Young-diagram inequalities for the SU(3) ladder with second-neighbour leg bonds

For each n ∈ ℤ, the sites aₙ and bₙ have three states (colours), P swaps two sites, and

H = Σₙ [P(aₙ, aₙ₊₁) + P(bₙ, bₙ₊₁) + P(aₙ, bₙ) + P(aₙ, aₙ₊₂) + P(bₙ, bₙ₊₂)].

Bound the ground-state energy per cell, e, in exact rationals.

Bounds are rounded outwards (lower ones down, upper ones up), but values after ≈ are rounded to the nearest. The gap and percentages come from the printed bounds.

Averaged over n, let x = ⟨P(aₙ, aₙ₊₁) + P(bₙ, bₙ₊₁)⟩/2, y = ⟨P(aₙ, bₙ)⟩ and z = ⟨P(aₙ, aₙ₊₂) + P(bₙ, bₙ₊₂)⟩/2, so that e = 2x + y + 2z. A block here is two groups of sites, with one coupling inside each and one between them. The sum P(A) of all swaps in a group equals Σ(column − row) over the boxes of its Young diagram, which has at most three rows and is written by row lengths. The swaps across are P(A; B) = P(A ∪ B) − P(A) − P(B), and α⊗β → γ gives the diagrams of A, B and A ∪ B. A block's lowest level, averaged over its images under the lattice's symmetries, is a linear inequality on the means, and a linear program combines these.

Single bonds give x ≥ −1, y ≥ −1 and z ≥ −1, so e ≥ −2 − 1 − 2 = −5. Such blocks of three gain nothing in x, y and z alone.

Blocks of four sites:
- P(a₁, b₂; b₁, a₂) is least for [11]⊗[2] → [211], at −2 + 1 − 1 = −2, tied with [2]⊗[11] → [211] and [2]⊗[2] → [22], so x + y ≥ −1 (the last optimum had −2).
- P(a₁, a₄; a₂, a₃) is least for [11]⊗[2] → [211], at −2 + 1 − 1 = −2, tied with [2]⊗[11] → [211] and [2]⊗[2] → [22], so x + z ≥ −1 (was −2).
- P(a₁, b₃; b₁, a₃) is least for [11]⊗[2] → [211], at −2 + 1 − 1 = −2, tied with [2]⊗[11] → [211] and [2]⊗[2] → [22], so y + z ≥ −1 (was −2).
Then e = (1/2)(x + y) + (3/2)(x + z) + (1/2)(y + z) ≥ −1/2 − 3/2 − 1/2 = −5/2 = −2.5. An optimal point is x = −1/2, y = −1/2, z = −1/2. Such blocks of five gain nothing in x, y and z alone.

Blocks of six sites:
- P(a₁, a₂, b₃, a₄, a₅; a₃) is least for [32]⊗[1] → [321], at 0 − 2 = −2, tied with [41]⊗[1] → [411], so 2x + y + 2z ≥ −2 (was −5/2).
Then e = (2x + y + 2z) ≥ −2. An optimal point is x = 0, y = 0, z = −1.

All two-group blocks of up to six among nine consecutive sites (ordered a₁, b₁, a₂, …), with 9 unknowns, stay at −2.

From above, take products of antisymmetrized blocks. A swap is −1 inside one, and between blocks its mean is the chance of equal colours. Periods of 1, 2, 3 and 4 cells were searched.
- Single sites, repeated every three cells: give colour 1 to a₁, b₃, colour 2 to b₁, a₂ and colour 3 to b₂, a₃. Then x = 0, y = 0 and z = 0, so e ≤ 0.
- Pairs, repeated every three cells: antisymmetrize a₂a₃ in colours {1, 2} and b₂b₃ in colours {2, 3}; give colour 1 to b₁ and colour 3 to a₁. Then x = (4×0 − 2×1)/6 = −1/3, y = (0 + 2×1/4)/3 = 1/6 and z = (4×0 + 2×1/2)/6 = 1/6, so e ≤ −1/6 ≈ −0.1667.
- Up to three sites, repeated every three cells: antisymmetrize a₁a₂a₃ in a singlet and b₁b₂b₃ in a singlet. Then x = (−4×1 + 2×1/3)/6 = −5/9, y = 1/3 and z = (−2×1 + 4×1/3)/6 = −1/9, so e ≤ −1.

Numerically, weighted clusters of 9 sites certify e ≥ −1.991 (1 s), and a matrix-product state of bond dimension 32 certifies e ≤ −1.362 (4 s). The gap between the rational bounds −2 and −1 is 1.00, about 33% of the best upper bound's depth below the infinite-temperature energy of 5/3.

The matrix-product state has x = −0.459, y = −0.100 and z = −0.172 (uncertified).

With coupling J on the z bonds, e = 2x + y + 2Jz. Other blocks then matter too:
- 2P(a₁, a₃; a₂) − P(a₁, a₃) is least for [11]⊗[1] → [111], at 2(−3 + 1) − (−1) = −3, tied with [2]⊗[1] → [21], so 4x − z ≥ −3.

J | optimal x, y, z | e ≥
0 to 1 | −7/9, −2/9, −1/9 | −16/9 − (2/9)J
1 to 4 | 0, 0, −1 | −2J